Ground state of a quantum tree with four Dirichlet ends

The wires are AB, AC, AD, BE, DF, DG, GH, GI, IJ, JK, JM, KL, KN, BO, CO, CO, IO of length 1. On each, the Hamiltonian is −d²/dx². At an end marked O, ψ = 0. At the vertices A to N, ψ is continuous and its outgoing slopes add up to zero. Bound the lowest level λ₁.

Bounds are rounded outwards (lower ones down, upper ones up), and the tabulated energies are rounded up. Gaps come from the printed bounds.

The total length is 17, and cutting BE, DF, GH, IJ, JK, JM, KL or KN would isolate a part from O, so rearrangement onto an interval with one free end gives λ₁ ≥ π²/1156 ≥ 0.00853.

The torsion function w solves −w″ = 1. Its vertex values, named after the vertices, obey Σ(own − neighbour's)/ℓ = Σℓ/2, summed over a vertex's wires, of lengths ℓ:

6A − 2B − 2C − 2D = 3
−2A + 6B − 2E = 3
−2A + 6C = 3
−2A + 6D − 2F − 2G = 3
−2B + 2E = 1
−2D + 2F = 1
−2D + 6G − 2H − 2I = 3
−2G + 2H = 1
−2G + 6I − 2J = 3
−2I + 6J − 2K − 2M = 3
−2J + 6K − 2L − 2N = 3
−2K + 2L = 1
−2J + 2M = 1
−2K + 2N = 1

So (A, B, C, D, E, F, G, H, I, J, K, L, M, N) = (168, 118, 73, 262, 135, 279, 288, 305, 246, 399, 484, 501, 416, 501)/34.

wire | ℓ | w, with x from the first end | maximum | ∫w | ∫w²
AB | 1 | 84/17 − 33x/34 − x²/2 | 84/17 at A | 4.29 | 18.6
AC | 1 | 84/17 − 39x/17 − x²/2 | 84/17 at A | 3.63 | 13.8
AD | 1 | 84/17 + 111x/34 − x²/2 | 131/17 at D | 6.41 | 41.7
BE | 1 | 59/17 + x − x²/2 | 135/34 at E | 3.80 | 14.5
DF | 1 | 131/17 + x − x²/2 | 279/34 at F | 8.04 | 64.7
DG | 1 | 131/17 + 43x/34 − x²/2 | 144/17 at G | 8.17 | 66.8
GH | 1 | 144/17 + x − x²/2 | 305/34 at H | 8.80 | 77.5
GI | 1 | 144/17 − 25x/34 − x²/2 | 144/17 at G | 7.94 | 63.1
IJ | 1 | 123/17 + 5x − x²/2 | 399/34 at J | 9.57 | 93.2
JK | 1 | 399/34 + 3x − x²/2 | 242/17 at K | 13.07 | 171.3
JM | 1 | 399/34 + x − x²/2 | 208/17 at M | 12.07 | 145.7
KL | 1 | 242/17 + x − x²/2 | 501/34 at L | 14.57 | 212.3
KN | 1 | 242/17 + x − x²/2 | 501/34 at N | 14.57 | 212.3
BO | 1 | 59/17 − 101x/34 − x²/2 | 59/17 at B | 1.82 | 4.3
CO | 1 | 73/34 − 28x/17 − x²/2 | 73/34 at C | 1.16 | 1.7
CO | 1 | 73/34 − 28x/17 − x²/2 | 73/34 at C | 1.16 | 1.7
IO | 1 | 123/17 − 229x/34 − x²/2 | 123/17 at I | 3.70 | 18.1

For a positive function, the least value of −w″/w is a lower bound (Barta), so λ₁ ≥ 1/max w ≥ 0.06786. As a trial state, w gives λ₁ ≤ ∫w/∫w² ≈ 122.8/1221, at most 0.1006.

Grounding one more vertex (ψ = 0 there) gives a lowest level of at most λ₂. The new torsion function peaks at 27/2 for A, 657/46 for B, 101/7 for C, 73/6 for D, 276/19 for E, 13.27 for F, 21/2 for G, 12.31 for H, 15/2 for I, 5.705 for J, 6.258 for K, 289/43 for L, 6.879 for M and 289/43 for N. With J grounded it has A = 231/61, B = 353/122, C = 215/122, D = 635/122, E = 207/61, F = 348/61, G = 282/61, H = 625/122, I = 249/122, K = 5/2, L = 3, M = 1/2, N = 3 and peaks at F, so Barta gives λ₂ ≥ 0.175.

With more digits, the energy of w is 122.75/1221.3 ≈ 0.1005, and its variance is 17/1221.3 − 0.1005² ≈ 0.00382. Temple's bound is 0.1005 − 0.00382/(0.175 − 0.1005), so λ₁ ≥ 0.0492, no better than Barta's 0.06786. Each further step solves −v″ = w and replaces w by v. The table gives its energy and variance, and Temple's bound both with λ₂ ≥ 0.175 and with λ₂ ≥ 0.254, which an exact count of levels proves.

step | upper | variance | lower, with 0.175 | with 0.254 | smaller gap/upper | time so far
1 | 0.1006 | 0.00382 | 0.0492 | 0.0756 | 25% | <1 ms
2 | 0.09163 | 0.000195 | 0.08929 | 0.09042 | 1.3% | 3 ms
3 | 0.090641 | 2.32×10⁻⁵ | 0.09036 | 0.09049 | 0.17% | 6 ms
4 | 0.0905182 | 2.9×10⁻⁶ | 0.090483 | 0.090500 | 0.020% | 9 ms